A two-dimensional donor in a lens-shaped cavity and an electric field

Hard parabolas keep an electron to r + z < 3 and r − z < 3, with H = −½∇² − 1/r + 0.2z, in effective atomic units. Enclose E, the lowest level that is even in y, in the continuum (y, z) plane.

Bounds are rounded outwards (lower ones down, upper ones up), as are the least and greatest ratios before they are added. Gaps come from the printed numbers.

The cavity runs from z = −1.5 to 1.5, so the free atom gives E ≥ −2 − 0.3.

With ξ = r + z, η = r − z and ψ = f(ξ)g(η), r(H − ε)ψ/ψ = α(ξ) + β(η) − 1, where
  αf = −ξf″ − ½f′ + (0.05ξ² − ½εξ)f,
  βg = −ηg″ − ½g′ + (−0.05η² − ½εη)g.
For positive f and g that vanish at the wall, min α + min β ≥ 1 proves E ≥ ε, and max α + max β ≤ 1 proves E ≤ ε, since (H − ε)ψ/ψ then has one sign (Barta). Put ξ = 3t in f and η = 3t in g, with derivatives in t from now on. When a quotient's numerator and denominator are expanded in t^j(1 − t)^(n − j), it is a weighted mean of the ratios of their coefficients.

At ε = −2.4:
  3αf = −t f″ − 0.5f′ + (10.8t + 1.35t²)f, and a finite α needs f″(1) = −½f′(1),
  f = (1 − t)(18 − 38t + 41t² − 24t³ + 8t⁴ − t⁵) = 18 − 56t + 79t² − 65t³ + 32t⁴ − 9t⁵ + t⁶,
  α = (28 − 14.6t − 107.6t² + 222t³ − 170.85t⁴ + 54t⁵ − 1.35t⁷)/[3(18 − 38t + 41t² − 24t³ + 8t⁴ − t⁵)],
  with ratios 28/54 ≈ 0.5185, 181.4/264 ≈ 0.6871, 392.8/573 ≈ 0.6855, 445/723 ≈ 0.6155, 329.15/576 ≈ 0.5714, 166.45/291 ≈ 0.5720, 53.85/87 ≈ 0.6190, 9.6/12 ≈ 0.8000.
  6βg = −2t g″ − g′ + (21.6t − 2.7t²)g, and a finite β needs g″(1) = −½g′(1),
  g = (1 − t)(15 − 29t + 29t² − 14t³ + 3t⁴) = 15 − 44t + 58t² − 43t³ + 17t⁴ − 3t⁵,
  β = (44 + 20t − 325.9t² + 569.7t³ − 380.7t⁴ + 102.6t⁵ − 8.1t⁶)/[6(15 − 29t + 29t² − 14t³ + 3t⁴)],
  with ratios 44/90 ≈ 0.4889, 284/366 ≈ 0.7760, 434.1/654 ≈ 0.6638, 346.1/672 ≈ 0.5150, 233/420 ≈ 0.5548, 110.7/150 ≈ 0.7380, 21.6/24 ≈ 0.9000.
Since 0.518 + 0.488 > 1, E ≥ −2.4.

At ε = −1.5:
  12αf = −4t f″ − 2f′ + (27t + 5.4t²)f,
  f = (1 − t)(13 − 22t + 21t² − 11t³ + 3t⁴) = 13 − 35t + 43t² − 32t³ + 14t⁴ − 3t⁵,
  α = (70 − 95t − 9.8t² + 178.2t³ − 183.6t⁴ + 21.6t⁵ + 16.2t⁶)/[12(13 − 22t + 21t² − 11t³ + 3t⁴)],
  with ratios 70/156 ≈ 0.4487, 325/672 ≈ 0.4836, 565.2/1272 ≈ 0.4443, 589/1356 ≈ 0.4344, 392.2/852 ≈ 0.4603, 94.8/300 ≈ 0.3160, −2.4/48 ≈ −0.0500.
  6βg = −2t g″ − g′ + (13.5t − 2.7t²)g,
  g = (1 − t)(21 − 31t + 28t² − 13t³ + 3t⁴) = 21 − 52t + 59t² − 41t³ + 16t⁴ − 3t⁵,
  β = (52 − 18.5t − 162.2t² + 326.7t³ − 251.1t⁴ + 75.6t⁵ − 8.1t⁶)/[6(21 − 31t + 28t² − 13t³ + 3t⁴)],
  with ratios 52/126 ≈ 0.4127, 293.5/570 ≈ 0.5149, 525.3/1128 ≈ 0.4657, 532.9/1254 ≈ 0.4250, 350.8/822 ≈ 0.4268, 124.2/300 ≈ 0.4140, 14.4/48 ≈ 0.3000.
Since 0.484 + 0.515 < 1, E ≤ −1.5.

Polynomials fitted to flatten α and β do better, and are checked exactly. Numerical solutions guide the fits and each ε. The ranges are taken at ε ≈ E, and gaps are relative to the free level's binding 2. Degrees 2, 3 and 4 gave no enclosure.
degree | range of α | range of β | lower | upper | relative gap | seconds
6 | 0.0076 | 0.0090 | −1.989 | −1.911 | 0.039 | 0.2
8 | 8.1e-5 | 1.6e-4 | −1.9497 | −1.9486 | 5.5e-4 | 0.2
11 | 1.7e-9 | 1.5e-7 | −1.94917246 | −1.94917181 | 3.3e-7 | 0.2
α and β approach the separation constants 0.5081 and 0.4919 (uncertified).

Varying the limit on r + z:
limit on r + z | lower | upper
2.1 | −1.8447 | −1.8446
2.7 | −1.9319 | −1.9318
3 | −1.9492 | −1.9491
4.2 | −1.9688 | −1.9687